An electron in a tetragonal nanocrystal with 14 facets

In nm, the crystal is cut out by z ≤ 1, x + y ≤ 3 and x + y + 2z ≤ 4, with their images under all sign changes and the exchange of x and y. Bound the lowest eigenvalue λ of the continuum −∇² with hard walls, and the confinement energy 38.1λ/m meV for an effective mass of m = 0.04 electron masses.

Bounds are rounded outwards (lower ones down, upper ones up). Gaps, percentages and energies in meV come from the printed bounds.

facet | copies | corners | area | distance from (0, 0, 0) | copies×area/distance
z = 1 | 2 | (0, −2, 1), (2, 0, 1), (0, 2, 1), (−2, 0, 1) | 8 | 1 | 16
x + y = 3 | 4 | (3, 0, −1/2), (0, 3, −1/2), (0, 3, 1/2), (3, 0, 1/2) | 3√2 | 3√2/2 | 8
x + y + 2z = 4 | 8 | (2, 0, 1), (3, 0, 1/2), (0, 3, 1/2), (0, 2, 1) | 5√6/4 | 2√6/3 | 15

The volume is 16/3 + 12 + 40/3 = 92/3, and a ball of that volume has a lower level (Faber–Krahn), so λ ≥ 2.617. A trial state that is constant on scaled copies of the surface gives λ ≤ π²Σ(area/distance)/(3×volume) ≈ π²×39.000/(3×30.667), at most 4.184.

The section at height z or −z has the area S = 18 for 0 ≤ z ≤ 1/2 and 32 − 32z + 8z² for 1/2 ≤ z ≤ 1. By Faber–Krahn in the plane it costs at least V = (2.4048255…)²π/S, so the lowest level of −f″ + Vf is a lower bound. With each slab's least V, integrate −f″ + Vf = 3.49f downwards from f(1) = 0:

down to z | largest S | V ≥ | −f′/f
0.95 | 8.820 | 2.05 | 20.0
0.9 | 9.680 | 1.87 | 9.95
0.85 | 10.58 | 1.71 | 6.58
0.8 | 11.52 | 1.57 | 4.88
0.75 | 12.50 | 1.45 | 3.84
0.7 | 13.52 | 1.34 | 3.13
0.65 | 14.58 | 1.24 | 2.61
0.6 | 15.68 | 1.15 | 2.20
0.55 | 16.82 | 1.08 | 1.87
0.5 | 18.00 | 1.00 | 1.60
0.45 | 18.00 | 1.00 | 1.37
0.4 | 18.00 | 1.00 | 1.16
0.35 | 18.00 | 1.00 | 0.979
0.3 | 18.00 | 1.00 | 0.815
0.25 | 18.00 | 1.00 | 0.663
0.2 | 18.00 | 1.00 | 0.521
0.15 | 18.00 | 1.00 | 0.386
0.1 | 18.00 | 1.00 | 0.256
0.05 | 18.00 | 1.00 | 0.130
0 | 18.00 | 1.00 | 0.0051

With no node and f still growing at the middle, λ ≥ 3.49. Among states even under x → −x, y → −y and z → −z, Liu's Crouzeix–Raviart bound (14580 faces) puts the first two levels above 3.47 and 6.48. Given the second, Lehmann–Goerisch turns each Ritz upper bound into a lower one, here with polynomials on 76 tetrahedra:

degree | functions | lower | upper | gap/upper | time
2 | 96 | 3.664 | 3.731 | 1.8% | 30 ms
3 | 328 | 3.6987 | 3.7044 | 0.15% | 50 ms
4 | 784 | 3.7013 | 3.7027 | 0.038% | 0.1 s
6 | 2672 | 3.70204 | 3.70224 | 0.0054% | 0.5 s

With 3.70204 ≤ λ ≤ 3.70224, the energy is 3526.19 to 3526.39 meV, of which Faber–Krahn proves 71% and the slices 94%. The lowest level that is odd under x → −x lies in [5.5271, 5.5304], by the same method, so it is 1738.1 to 1741.6 meV higher. The lowest level that is odd under z → −z lies in [11.301, 11.322], by the same method, so it is 7237 to 7259 meV higher.